What does it cost to align the spins of Th⁴⁶⁺?

Th⁴⁶⁺ (ruthenium-like thorium) has 44 electrons and a fixed nucleus, with H = Σᵢ(−½∇ᵢ² − 90/rᵢ) + W (continuum, nonrelativistic, atomic units), where W sums 1/rᵢⱼ over 946 pairs. Bound the lowest energy E(S) at total spin S = 0, 3, 7, 10, 13, 16, 17, 21 and 22, and compare it with the ground state's, E₀.

Bounds, including those on the percentage cost of full polarization, are rounded outwards (lower ones down, upper ones up). Gaps and percentages come from the printed numbers.

The Hartree–Fock determinant [Kr] 4d⁸ ³F gives E₀ ≤ −22963. A multiplet of spin S or more has a component with 22 + S electrons up and 22 − S down, which fill levels separately. Without W, shell n holds n² of each at −4050/n²:

S | up, by shell | down, by shell | Σ 1/(2n²) | E(S) ≥
0 | 1 + 4 + 9 + 8 | 1 + 4 + 9 + 8 | 7/2 | −28350
3 | 1 + 4 + 9 + 11 | 1 + 4 + 9 + 5 | 7/2 | −28350
7 | 1 + 4 + 9 + 15 | 1 + 4 + 9 + 1 | 7/2 | −28350
10 | 1 + 4 + 9 + 16 + 2 | 1 + 4 + 7 | 1543/450 | −27774
13 | 1 + 4 + 9 + 16 + 5 | 1 + 4 + 4 | 299/90 | −26910
16 | 1 + 4 + 9 + 16 + 8 | 1 + 4 + 1 | 1447/450 | −26046
17 | 1 + 4 + 9 + 16 + 9 | 1 + 4 | 159/50 | −25758
21 | 1 + 4 + 9 + 16 + 13 | 1 | 69/25 | −22356
22 | 1 + 4 + 9 + 16 + 14 | 0 | 57/25 | −18468

This already excludes S ≥ 21 for the ground state. Smearing the 44 electrons to Gaussians of width s lowers their repulsion, and their difference from a screening charge (charges q shaped like exp(−r²/a²)) has a positive Coulomb energy. Dropping that square gives Onsager's inequality W ≥ Σᵢu(rᵢ) − D, with u(r) = maxₛ[Σq erf(r/√(a² + s²))/r − 1/(√(2π)s)] and D = ΣΣqq′/√(π(a² + a′²)). That leaves independent electrons, whose lowest levels we add up. In −½∇² − 90/r + u with no condition on the spin, (q, a) = (1.6, 0.016), (5.5, 0.044), (15.8, 0.11), (20.9, 0.28) gives D ≤ 4993.00 and, per electron, the lower bounds 1s² −3637.05, 2s² −700.17, 2p⁶ −681.36, 3s² −235.17, 3p⁶ −226.00, 3d¹⁰ −208.63, 4s² −108.05, 4p⁶ −103.78, 4d⁸ −95.97, so E₀ ≥ −18281.78 − 4993.00 ≥ −23275.

Refitting the screening for each S, and taking a determinant of that spin, brackets each excitation energy:

S | determinant | E(S) ≤ | E(S) ≥ | E(S) − E₀
0 | [Kr] 4d⁸ | −22963 | −23275 | 0 to 312
3 | [Kr] 4d⁶ 4f² | −22944 | −23256 | 0 to 331
7 | [Ar] 3d¹⁰ 4s² 4p³ 4d⁵ 4f⁶ | −22885 | −23192 | 0 to 390
10 | [Ar] 3d⁸ 4s 4p³ 4d⁵ 4f⁷ 5s 5p | −22578 | −22871 | 92 to 697
13 | [Ar] 3d⁵ 4s 4p³ 4d⁵ 4f⁷ 5s 5p³ 5d | −22122 | −22396 | 567 to 1153
16 | [Ne] 3s² 3p³ 3d⁵ 4s 4p³ 4d⁵ 4f⁷ 5s 5p³ 5d⁴ | −21593 | −21845 | 1118 to 1682
17 | [Ne] 3s 3p³ 3d⁵ 4s 4p³ 4d⁵ 4f⁷ 5s 5p³ 5d⁵ | −21406 | −21649 | 1314 to 1869
21 | 1s² 2s 2p³ 3s 3p³ 3d⁵ 4s 4p³ 4d⁵ 4f⁷ 5s 5p³ 5d⁵ 5f⁴ | −18721 | −18902 | 4061 to 4554
22 | 1s 2s 2p³ 3s 3p³ 3d⁵ 4s 4p³ 4d⁵ 4f⁷ 5s 5p³ 5d⁵ 5f⁵ | −15052 | −15200 | 7763 to 8223

Here are the certificates for four of these rows. For S = 7, (q, a) = (1.7, 0.016), (5.9, 0.046), (17, 0.12), (19.4, 0.28) and D ≤ 5062.84 (the unrounded sum of self-energies near 72.1, 302, 961, 536 and cross terms near 232, 269, 133, 881, 455, 1222). For S = 10, (q, a) = (1.9, 0.017), (6.5, 0.049), (16.5, 0.13), (18.8, 0.3) and D ≤ 4802.09 (the unrounded sum of self-energies near 84.7, 344, 835, 470 and cross terms near 269, 270, 134, 871, 454, 1071). For S = 17, (q, a) = (2.2, 0.018), (8.6, 0.059), (15.4, 0.17), (17.7, 0.42) and D ≤ 4050.03 (the unrounded sum of self-energies near 107, 500, 557, 298 and cross terms near 346, 224, 105, 830, 405, 679). For S = 22, (q, a) = (1.7, 0.026), (5.7, 0.072), (15.9, 0.18), (20.7, 0.43) and D ≤ 3214.51 (the unrounded sum of self-energies near 44.3, 180, 560, 398 and cross terms near 143, 168, 92.2, 528, 305, 797). Lower bounds on the filled levels:

subshell | S = 7 | S = 10 | S = 17 | S = 22
1s | 1↑ 1↓ −3636.03 | 1↑ 1↓ −3647.02 | 1↑ 1↓ −3682.32 | 1↑ −3779.38
2s | 1↑ 1↓ −698.74 | 1↑ 1↓ −708.39 | 1↑ 1↓ −737.49 | 1↑ −785.72
2p | 3↑ 3↓ −680.19 | 3↑ 3↓ −690.16 | 3↑ 3↓ −720.59 | 3↑ −776.26
3s | 1↑ 1↓ −233.02 | 1↑ 1↓ −238.80 | 1↑ −257.58 | 1↑ −276.61
3p | 3↑ 3↓ −223.85 | 3↑ 3↓ −229.95 | 3↑ −249.69 | 3↑ −270.91
3d | 5↑ 5↓ −206.49 | 5↑ 3↓ −213.46 | 5↑ −235.38 | 5↑ −259.63
4s | 1↑ 1↓ −106.94 | 1↑ −109.57 | 1↑ −118.28 | 1↑ −125.39
4p | 3↑ −102.67 | 3↑ −105.38 | 3↑ −114.42 | 3↑ −122.18
4d | 5↑ −94.80 | 5↑ −97.72 | 5↑ −107.51 | 5↑ −115.94
4f | 6↑ −84.63 | 7↑ −87.79 | 7↑ −98.91 | 7↑ −107.14
5s | empty | 1↑ −62.53 | 1↑ −65.94 | 1↑ −68.69
5p | empty | 1↑ −60.45 | 3↑ −63.96 | 3↑ −66.94
5d | empty | empty | 5↑ −60.45 | 5↑ −63.59
5f | empty | empty | empty | 5↑ −59.01

So E(7) ≥ −18128.39 − 5062.84 ≥ −23192, E(10) ≥ −18068.58 − 4802.09 ≥ −22871, E(17) ≥ −17598.24 − 4050.03 ≥ −21649 and E(22) ≥ −11985.49 − 3214.51 ≥ −15200. As −22871 > −22963, every ground state of Th⁴⁶⁺ has S ≤ 9. S = 7 is not excluded: its determinant is 78 above the best one, but its gap is 307. Between neighbouring rows the bounds prove E(7) < E(10), E(10) < E(13), E(13) < E(16), E(17) < E(21) and E(21) < E(22).

Each gap, split by evaluating the steps in the determinant, against its exchange energy X (uncertified):

S | gap | smearing loss | dropped square | the rest | X | gap/X
0 | 312 | 138 | 172 | 2 | 330 | 0.95
3 | 312 | 137 | 173 | 2 | 331 | 0.94
7 | 307 | 134 | 171 | 2 | 336 | 0.91
10 | 293 | 127 | 163 | 3 | 329 | 0.89
13 | 274 | 117 | 154 | 3 | 318 | 0.86
16 | 252 | 107 | 142 | 3 | 312 | 0.81
17 | 243 | 104 | 137 | 2 | 312 | 0.78
21 | 181 | 75 | 105 | 1 | 285 | 0.64
22 | 148 | 55 | 91 | 2 | 263 | 0.56

From S = 0 to 22 the antiparallel pairs, which no Fermi hole keeps apart, go from 484 to 0, and the smearing loss from 42% to 21% of X. Full polarization costs between 33.8% and 35.4% of the total binding energy.